Casimir bounds for spins 3/2 on a 13-site fragment of the face-centred cubic lattice

All 13 sites have spin s = 3/2. H = Σ J Sᵢ·Sⱼ over 28 bonds:
J = 4 on 1–4, 2–4, 2–5, 2–7, 2–8, 3–4, 3–6, 3–7, 3–9, 4–8, 4–9, 5–7, 5–10, 5–11, 6–7, 6–10, 6–12, 7–8, 7–9, 7–11, 7–12, 8–11, 9–12, 10–11, 10–12, 10–13
J = −1 on 4–7, 7–10
Bound E₀, the lowest of its 6.7×10⁷ energies, by splitting H into solvable pieces.

Bounds, including those in the coupled state's steps, are rounded outwards (lower ones down, upper ones up). Gaps, the slack and its shares come from the printed numbers.

If H is a sum of pieces, E₀ is at least the sum of their lowest eigenvalues. S(A) sums the spins on the sites A, so S(A)² = Σ s(s+1) + 2Σ Sᵢ·Sⱼ. Two such spins of sizes a and b, coupled to c (written a ⊗ b → c), have S(A)·S(B) = [c(c+1) − a(a+1) − b(b+1)]/2. Images are under the 16 symmetries generated by (3 9)(6 12), (2 3)(5 6)(8 9)(11 12) and (1 13)(2 5)(3 6)(4 10)(8 11)(9 12).

Minimizing each bond, E₀ ≥ −26×4×(3/2)×(3/2 + 1) − 2×(3/2)×(3/2) = −394.5. That would need S₇·S(2,3,5,6,8,9,11,12) = −8×3.75 = −30, below its minimum −19.5.

A star is a site with some of its neighbours. A linear program shares the couplings among stars:
  2 S₇·S(2,3,5,6,8,9,11,12) ≥ −2×(3/2)×(12 + 1) = −39
  4 S₄·S(1,2,3,8,9) ≥ −4×(3/2)×(15/2 + 1) = −51; likewise S₁₀·S(5,6,11,12,13)
  2 S₂·S(5,7,8) ≥ −2×(3/2)×(9/2 + 1) = −16.5 [8 images]
  −S₄·S₇ ≥ −(3/2)×(3/2) = −2.25; likewise S₇·S₁₀
Pairs in several pieces get their full J: 2×2 = 4 on 2–5, 2–7, 2–8 (and pairs equivalent by symmetry). So E₀ ≥ −39 − 2×51 − 8×16.5 − 2×2.25 = −277.5. No weights do better: ⟨Sᵢ·Sⱼ⟩ = −3.75 on 1–4; −2.25 on 2–4, 2–8; −3.5625 on 2–5; −2.4375 on 2–7; 2.25 on 4–7 (and images) obeys all such inequalities at this energy. But it makes S(2,5,7)² = 11.25 + 2×(−3.5625 − 2×2.4375) = −5.625, below its minimum 0.75.

Adding triangles and tetrahedra:
  2 S(2,4,8)² ≥ 2×(1/2)×(3/2) = 1.5; likewise S(3,4,9)², S(5,10,11)² and S(6,10,12)²
  2 S(2,5,7)² ≥ 2×(1/2)×(3/2) = 1.5; likewise S(3,6,7)², S(7,8,11)² and S(7,9,12)²
  4 S₁·S₄ ≥ −4×(3/2)×(3/2 + 1) = −15; likewise S₁₀·S₁₃
  −S₄·S₇ ≥ −(3/2)×(3/2) = −2.25; likewise S₇·S₁₀
Subtract the squares' s(s+1) terms, 48×3.75 = 180. So E₀ ≥ 4×1.5 + 4×1.5 − 2×15 − 2×2.25 − 180 = −202.5. Bicliques such as S(4,7)·S(2,3,8,9) gain nothing.

S(A)², S(B)² and S(A)·S(B) commute, so mixed pieces are solvable too, bonded or not:
  −(11/100) S(1,4)·S(2,3,8) + (1/4) S(1,4)² is least at 0 ⊗ 9/2 → 9/2: −(11/100)×0 + (1/4)×0 = 0 [8 images]
  (173/100) S₂·S(4,5,7,8) + (67/200) S(4,5,7,8)² is least at 3/2 ⊗ 3 → 3/2: (173/100)×(−6) + (67/200)×12 = −159/25 [8 images]
  −(67/100) S₄·S(5,7,10,11) + (93/200) S(5,7,10,11)² is least at 3/2 ⊗ 1 → 5/2: −(67/100)×(3/2) + (93/200)×2 = −3/40 [4 images]
  −(18/25) S(2,5)·S(8,11) + (27/100) S(2,5)² + (27/100) S(8,11)² is least at 3 ⊗ 3 → 6: −(18/25)×9 + (27/100)×12 + (27/100)×12 = 0 [2 images]
  S₄·S(1,2,8) + (33/200) S(1,2,8)² is least at 3/2 ⊗ 9/2 → 3: (−33/4) + (33/200)×(99/4) = −3333/800 [4 images]
  −(21/5) S₇·S(4,10) + (67/50) S(4,10)² is least at 3/2 ⊗ 2 → 7/2: −(21/5)×3 + (67/50)×6 = −114/25
  −(31/50) S₂·S₁₁ ≥ −(31/50)×(3/2)×(3/2) = −279/200; likewise S₃·S₁₂, S₅·S₈ and S₆·S₉
Pairs in several pieces get their full J: 33/100 − 3×11/100 = 0 on 1–2; 2×1 + 4×1/2 = 4 on 1–4; 173/100 + 1 + 93/100 + 67/100 − 3×11/100 = 4 on 2–4; 2×173/100 + 27/50 = 4 on 2–5; 173/100 + 93/100 + 2×67/100 = 4 on 2–7; 2×173/100 + 93/100 + 33/100 − 18/25 = 4 on 2–8; 67/100 − 67/100 = 0 on 2–10; 2×67/100 − 31/50 − 18/25 = 0 on 2–11; 2×93/100 + 4×67/100 − 2×67/100 − 21/5 = −1 on 4–7; 67/25 − 4×67/100 = 0 on 4–10 (and pairs equivalent by symmetry). Subtract the squares' s(s+1) terms, (1449/50)×(15/4) = 4347/40. So E₀ ≥ −8×159/25 − 4×3/40 − 4×3333/800 − 114/25 − 4×279/200 − 4347/40 = −9333/50.

Any state's mean energy bounds E₀ from above. A collinear state with 4, 7, 10 down frustrates 2–5, 2–8, 3–6, 3–9, 5–11, 6–12, 8–11, 9–12 and gives −18×9 − 2×2.25 + 8×9 = −94.5. In a coupled state Sᵢ acts as gᵢS(A) (projection theorem), with g = 1 at first. Joining A to B adds the energy K times the product S(A)·S(B), where K = Σ J gᵢgⱼ over the bonds between them:
  Align S(2,11) to 3: g = 1/2.
  Align S(3,12) to 3: g = 1/2.
  Align S(5,8) to 3: g = 1/2.
  Align S(6,9) to 3: g = 1/2.
  S(2,11) with S(5,8), 3 ⊗ 3 → 3: product (12 − 12 − 12)/2 = −6, K = 4×4×(1/2)×(1/2) = 4, energy −24; g scales by 1/2 and 1/2.
  S(3,12) with S(6,9), 3 ⊗ 3 → 3: product (12 − 12 − 12)/2 = −6, K = 4×4×(1/2)×(1/2) = 4, energy −24; g scales by 1/2 and 1/2.
  S(2,5,8,11) with S(3,6,9,12), 3 ⊗ 3 → 6: product (42 − 12 − 12)/2 = 9, K = 0, energy 0; g scales by 1/2 and 1/2.
  S(2,3,5,6,8,9,11,12) with S₇, 6 ⊗ 3/2 → 9/2: product (24.75 − 42 − 3.75)/2 = −10.5, K = 8×4×(1/8) = 4, energy −42; g scales by (42 − 10.5)/24.75 = 14/11 and −3/11.
  S(2,3,5…9,11,12) with S₁₃, 9/2 ⊗ 3/2 → 6: product (42 − 24.75 − 3.75)/2 = 6.75, K = 0, energy 0; g scales by (24.75 + 6.75)/42 = 3/4 and 1/4.
  S(2,3,5…9,11,12,13) with S₁₀, 6 ⊗ 3/2 → 9/2: product (24.75 − 42 − 3.75)/2 = −10.5, K = 4×4×(21/176) − 1×(−9/44) + 4×(1/4) = 137/44, energy −2877/88; g scales by (42 − 10.5)/24.75 = 14/11 and −3/11.
  S₁ with S(2,3,5…13), 3/2 ⊗ 9/2 → 6: product (42 − 3.75 − 24.75)/2 = 6.75, K = 0, energy 0; g scales by (3.75 + 6.75)/42 = 1/4 and 3/4.
  S(1,2,3,5…13) with S₄, 6 ⊗ 3/2 → 9/2: product (24.75 − 42 − 3.75)/2 = −10.5, K = 4×(1/4) + 4×4×(441/3872) − 1×(−189/968) = 2921/968, energy < −31.68.
So E₀ ≤ −2×24 − 42 − 2877/88 − 31.68 < −154.37, with S = 9/2.

method | certified E₀ | relative gap to −158.79
28 bonds | ≥ −394.50 | 148%
+ 1215 stars | ≥ −277.50 | 75%
+ 24 triangles and tetrahedra | ≥ −202.50 | 28%
+ 60 bicliques | ≥ −202.50 | 28%
31 pieces as above | ≥ −186.66 | 18%
best mixed pieces found on pairs, ≤ 6 connected sites, stars or bicliques (0.1 s) | ≥ −181.55 | 14%
SDP, ⟨O†O⟩ ≥ 0 for O linear in the spins (16 moments, <0.1 s) | ≥ −217.51 | 37%
SDP, O quadratic (359 moments, 0.5 s) | ≥ −164.22 | 3.4%
collinear | ≤ −94.50 | 40%
coupled | ≤ −154.37 | 2.8%
matrix-product state (80 multiplets kept, S = 9/2, 4 s) | ≤ −158.79 | 0

Uncertified ⟨Sᵢ·Sⱼ⟩, averaged over images, in the matrix-product state (coupled state in brackets): −2.80 (−2.63) on 1–4, −1.37 (−1.22) on 2–4, −1.55 (−1.50) on 2–5, −1.28 (−1.31) on 2–7, −1.42 (−1.50) on 2–8, 2.01 (2.10) on 4–7. The last split's slack, −158.79 + 186.66 = 27.87, divides among its pieces by how far their means in that state (from unrounded correlations) exceed their minima:
piece | mean | minimum | share with images
1.73 S₂·S(4,5,7,8) + 0.335 S(4,5,7,8)² | −5.16 | −6.36 | 34%
−0.67 S₄·S(5,7,10,11) + 0.465 S(5,7,10,11)² | 1.37 | −0.075 | 21%
−0.11 S(1,4)·S(2,3,8) + 0.25 S(1,4)² | 0.56 | 0 | 16%
S₄·S(1,2,8) + 0.165 S(1,2,8)² | −3.41 | −3333/800 | 11%
−0.72 S(2,5)·S(8,11) + 0.27 S(2,5)² + 0.27 S(8,11)² | 1.35 | 0 | 10%
−4.2 S₇·S(4,10) + 1.34 S(4,10)² | −2.6 | −4.56 | 7%
−0.62 S₂·S₁₁ | −1.32 | −1.395 | 1%